Bounds on the magnetization of the Kondo lattice model on the chain at n = 2/3

Spin-½ electrons move on an infinite one-dimensional lattice. Each site i also has a localized spin ½, labelled i′. The bonds are j–(j+1). Each site has two bonds.

  H = −Σ_bonds t T_ij + Σ_sites J_K S_i·S_i′,

with T_ij = Σ_σ (c†_iσ c_jσ + h.c.), n_i = n_i↑ + n_i↓ and S_i the spin at i. Here t = 1 and J_K = −8. There are n = 2/3 electrons per site. Let m be twice the total Sᶻ per site, and e(m) the lowest energy per site at that m. How large can m be in a ground state, with and without a field term −b m?

Bounds are rounded outwards (lower ones down, upper ones up), the lines' intercepts down and trial values Φ up; a tiny safety margin can shift even round values. Percentages come from the printed numbers, and the percentage of saturation is rounded up.

Lower bounds come from Anderson's argument. In a symmetry-averaged state equivalent terms have equal means, so one cell of H − μ Σ n_i − 2bSᶻ has the same mean as any cluster operator h with the same total coefficient for each type of term. That mean is at least the lowest level of h over all particle numbers. The coefficients are optimized on the sites 0 1 2, and then on 0 1 2 3 4, there with T_ij and S_i·S_j allowed on further pairs, in 8 s a point. Upper bounds are from matrix-product states of bond dimension up to 56. The gap between the two is given relative to the energy 0.669 that the lowest trial state gains over uncorrelated sites, filled at random so as to minimize just the on-site terms. These have energy −1.333.

At m = 1/3, with sites numbered from 1 as listed, the coefficients on three sites, at μ = −2.24 and b = 0.04, round to
  h = −(T_12 + T_23)/2 − 2.97(S_1·S_1′ + S_3·S_3′)/2 − 5.03 S_2·S_2′ + 0.96(n_1 + n_3)/2 + 1.28 n_2 − 0.1(Sᶻ_1 + Sᶻ_3)/2 + 0.02 Sᶻ_2 − 0.06(Sᶻ_1′ + Sᶻ_3′)/2 − 0.02 Sᶻ_2′.
With 0, 1, 2, … electrons the lowest levels are about −0.04, −0.689, −0.692, −0.51, 0.34, 1.65, 4.44. The proved minimum gives e ≥ −0.6922 − 2.24 × 2/3 + 0.04 × 1/3 ≥ −2.173. A separate certificate, not shown, has less rounded coefficients, and its own minimum over all particle numbers gives −2.172.

At m = 13/9, the coefficients on three sites, at μ = −1.67 and b = 0.22, round to
  h = −(T_12 + T_23)/2 − 2.36(S_1·S_1′ + S_3·S_3′)/2 − 5.64 S_2·S_2′ + 0.67(n_1 + n_3)/2 + n_2 − 0.42(Sᶻ_1 + Sᶻ_3)/2 − 0.02 Sᶻ_2 − 0.34(Sᶻ_1′ + Sᶻ_3′)/2 − 0.1 Sᶻ_2′.
The levels are about −0.22, −1.19, −1.258, −1.243, −0.53, 0.44, 3.12. The proved minimum gives e ≥ −1.2579 − 1.67 × 2/3 + 0.22 × 13/9 ≥ −2.054. A separate certificate with less rounded coefficients gives −2.053.

The table's other lower bounds, including all those on 5 sites, come from separate certificates that are not shown. Unless stated otherwise, what follows uses the better lower bound in each row. Full polarization is m = 5/3. Each certificate holds at every m, as a line of slope b below e(m).
m | lower bound, 3 sites | lower bound, 5 sites | upper bound | gap | the better bound's line
0 | −2.185 | −2.050 | −2.002 | 7.2% | −2.05
1/3 | −2.172 | −2.049 | −2.002 | 7.0% | −2.051 + 0.006m
2/3 | −2.158 | −2.045 | −1.999 | 6.9% | −2.062 + 0.025m
1 | −2.137 | −2.034 | −1.990 | 6.6% | −2.083 + 0.049m
4/3 | −2.077 | −2.002 | −1.965 | 5.5% | −2.229 + 0.17m
13/9 | −2.053 | −1.981 | −1.945 | 5.4% | −2.28 + 0.207m
5/3 | −2.001 | −1.911 | −1.884 | 4.0% | –
At full polarization any large enough b will do, so no line is listed.

Without a field, no line may lie above a trial energy at the ground state's m. Here the state with m = 0 reaches −2.002, so m ≤ (−2.002 + 2.229)/0.17 ≤ 1.34. That is 81% of saturation at most. By convexity and spin reversal e(0) is the minimum, so full polarization costs at least −1.911 + 2.002 = 0.091 and at most −1.884 + 2.050 = 0.166 per site. To beat the state with m = 4/3, saturation needs b ≥ (−1.911 + 1.965)/(1/3) ≥ 0.162.

In a field, m minimizes e − bm. A line a + sm and a trial value Φ of e − bm then require a + (s − b)m ≤ Φ.
  At b = 0.04 the state with m = 1 reaches −2.030, so m ≤ (−2.030 + 2.280)/(0.207 − 0.04) ≤ 1.50.
  At b = 0.08 the state with m = 4/3 reaches −2.071, so m ≥ (−2.071 + 2.051)/(0.006 − 0.08) ≥ 0.27 and m ≤ (−2.071 + 2.280)/(0.207 − 0.08) ≤ 1.65.
  At b = 0.12 the state with m = 4/3 reaches −2.125, so m ≥ (−2.125 + 2.062)/(0.025 − 0.12) ≥ 0.66.
  At b = 0.16 the state with m = 4/3 reaches −2.178, so m ≥ (−2.178 + 2.062)/(0.025 − 0.16) ≥ 0.85.

Convexity also brackets the field that holds a given m between chords (lower limits under 0.01 are left out):
  m = 1/3: b ≤ (−1.965 + 2.049) ≤ 0.09
  m = 2/3: b ≤ (−1.965 + 2.045)/(2/3) ≤ 0.12
  m = 1: b ≤ (−1.945 + 2.034)/(4/9) ≤ 0.21
  m = 4/3: b ≤ (−1.884 + 2.002)/(1/3) ≤ 0.36
  m = 13/9: b ≥ (−1.981 + 1.999)/(7/9) ≥ 0.02 and b ≤ (−1.884 + 1.981)/(2/9) ≤ 0.44